A sum of squares for a compass model on an infinite diamond chain

Each site has a spin ½ with Pauli matrices X, Y, Z, and a string is a product of these. H is the sum of h over all shifts of the site numbers by multiples of 3. Enclose the ground-state energy per cell, e₀, for
  (a) h = −2Y₁Y₂ − 2X₁X₃ − 2Z₂Z₃ − Z₂Z₄ − X₃X₄
  (b) h = 4X₁X₂ + 4X₁X₃ + 4Z₂Z₃ + Z₂Z₄ + Y₃Y₄

Bounds are rounded outwards (lower ones down, upper ones up). Unless stated otherwise, percentages come from the rounded numbers as printed.

(a) Giving each term its own lowest eigenvalue, e₀ ≥ −8. The aim is to write the energy as a constant plus squares A†A, whose means cannot be negative. H is unchanged by shifts. Average the ground state over them, and write ≃ between operators that then have equal means. In A†A, two strings with real coefficients leave a cross term only if they commute, and a relative factor i reverses that. Take
  A₁ = 5 − 3Z₂Z₄ − 3X₃X₄ − 2Y₄Y₅
    A₁² = 47 − 30Z₂Z₄ − 30X₃X₄ − 20Y₄Y₅ ≃ 47 − 30Z₂Z₄ − 30X₃X₄ − 20Y₁Y₂
  A₂ = 5 − 2Y₁Y₂ − 3X₁X₃ − 3Z₂Z₃
    A₂² = 47 − 20Y₁Y₂ − 30X₁X₃ − 30Z₂Z₃
Let W = A₁² + 2A₂², and compare it with the energy term by term:
operator | coefficient in W | in 30h
Y₁Y₂ | −20 + 2·(−20) = −60 | −60
X₁X₃ | 2·(−30) = −60 | −60
Z₂Z₃ | 2·(−30) = −60 | −60
Z₂Z₄ | −30 | −30
X₃X₄ | −30 | −30
1 | 47 + 2·47 = 141 | 0
So 30h ≃ W − 141. As ⟨W⟩ ≥ 0, e₀ ≥ −47/10 = −4.7.

For an upper bound, take the state (unnormalized, with Z = 1 on ↑), repeated every three sites:
  |↑↑↑⟩ − |↑↑↓⟩ + 3|↑↓↑⟩ − 4|↑↓↓⟩ + |↓↑↑⟩ − |↓↑↓⟩ − 3|↓↓↑⟩ + 7|↓↓↓⟩ on sites 1, 2 and 3, with ⟨X₁⟩ = ⟨X₃⟩ = −70/87, ⟨Z₁⟩ = −11/29, ⟨Z₂⟩ = −79/87, ⟨X₁X₃⟩ = 62/87, ⟨Y₁Y₂⟩ = 34/87, ⟨Z₂Z₃⟩ = 47/87
A term's mean is the product of its parts' means in the blocks. This gives ⟨h⟩ = −2·(34/87) − 2·(62/87) − 2·(47/87) − (−79/87)·(−11/29) − (−70/87)·(−70/87) ≤ −4.2791.

Hence −4.7 ≤ e₀ ≤ −4.2791, a gap of 9.8% of the trial energy's depth below the spectrum's mean (at 0). A ring of 12 sites gives −4.368 (uncertified). Of the unrounded lower bound's slack in that ring, in shares rounded to add up, the squares in turn hold 71%, 29%.

(b) Term by term, e₀ ≥ −14. Average as before. Take
  A₁ = 9X₁X₃ − 2Z₂Z₄ − 4iX₁Z₂Y₃ + 8X₂X₃
    A₁†A₁ = 165 − 36X₁Z₂X₃Z₄ + 72Z₂Z₃ + 144X₁X₂
  A₂ = 4 + 4X₁X₃ + Z₂Z₄ + Y₃Y₄ − 2iX₁Z₂Y₃
    A₂†A₂ = 38 + 32X₁X₃ + 8Z₂Z₄ + 8Y₃Y₄ + 8X₁Z₂X₃Z₄ + 16Z₂Z₃
Let W = 2A₁†A₁ + 9A₂†A₂:
operator | in W | in 72h
X₁X₂ | 2·144 = 288 | 288
X₁X₃ | 9·32 = 288 | 288
Z₂Z₃ | 2·72 + 9·16 = 288 | 288
Z₂Z₄ | 9·8 = 72 | 72
Y₃Y₄ | 9·8 = 72 | 72
X₁Z₂X₃Z₄ | 2·(−36) + 9·8 = 0 | 0
1 | 2·165 + 9·38 = 672 | 0
So 72h ≃ W − 672. Thus e₀ ≥ −28/3 ≥ −9.3334.

For an upper bound, take these blocks side by side, repeated every three sites:
  |↑⟩ − |↓⟩ on site 1, with ⟨X₁⟩ = −1, ⟨Y₁⟩ = ⟨Z₁⟩ = 0
  3|↑↑⟩ + 5|↑↓⟩ + 5|↓↑⟩ + 3|↓↓⟩ on sites 2 and 3, with ⟨X₂⟩ = ⟨X₃⟩ = 15/17, ⟨Z₂⟩ = ⟨Y₃⟩ = 0, ⟨Z₂Z₃⟩ = −8/17
This gives ⟨h⟩ = 4·(−1)·(15/17) + 4·(−1)·(15/17) + 4·(−8/17) = −152/17 ≤ −8.9411.

Hence −9.3334 ≤ e₀ ≤ −8.9411, a gap of 4.4% of the trial energy's depth below the spectrum's mean (at 0). A ring of 12 sites gives −9.091. The squares hold 35%, 65%.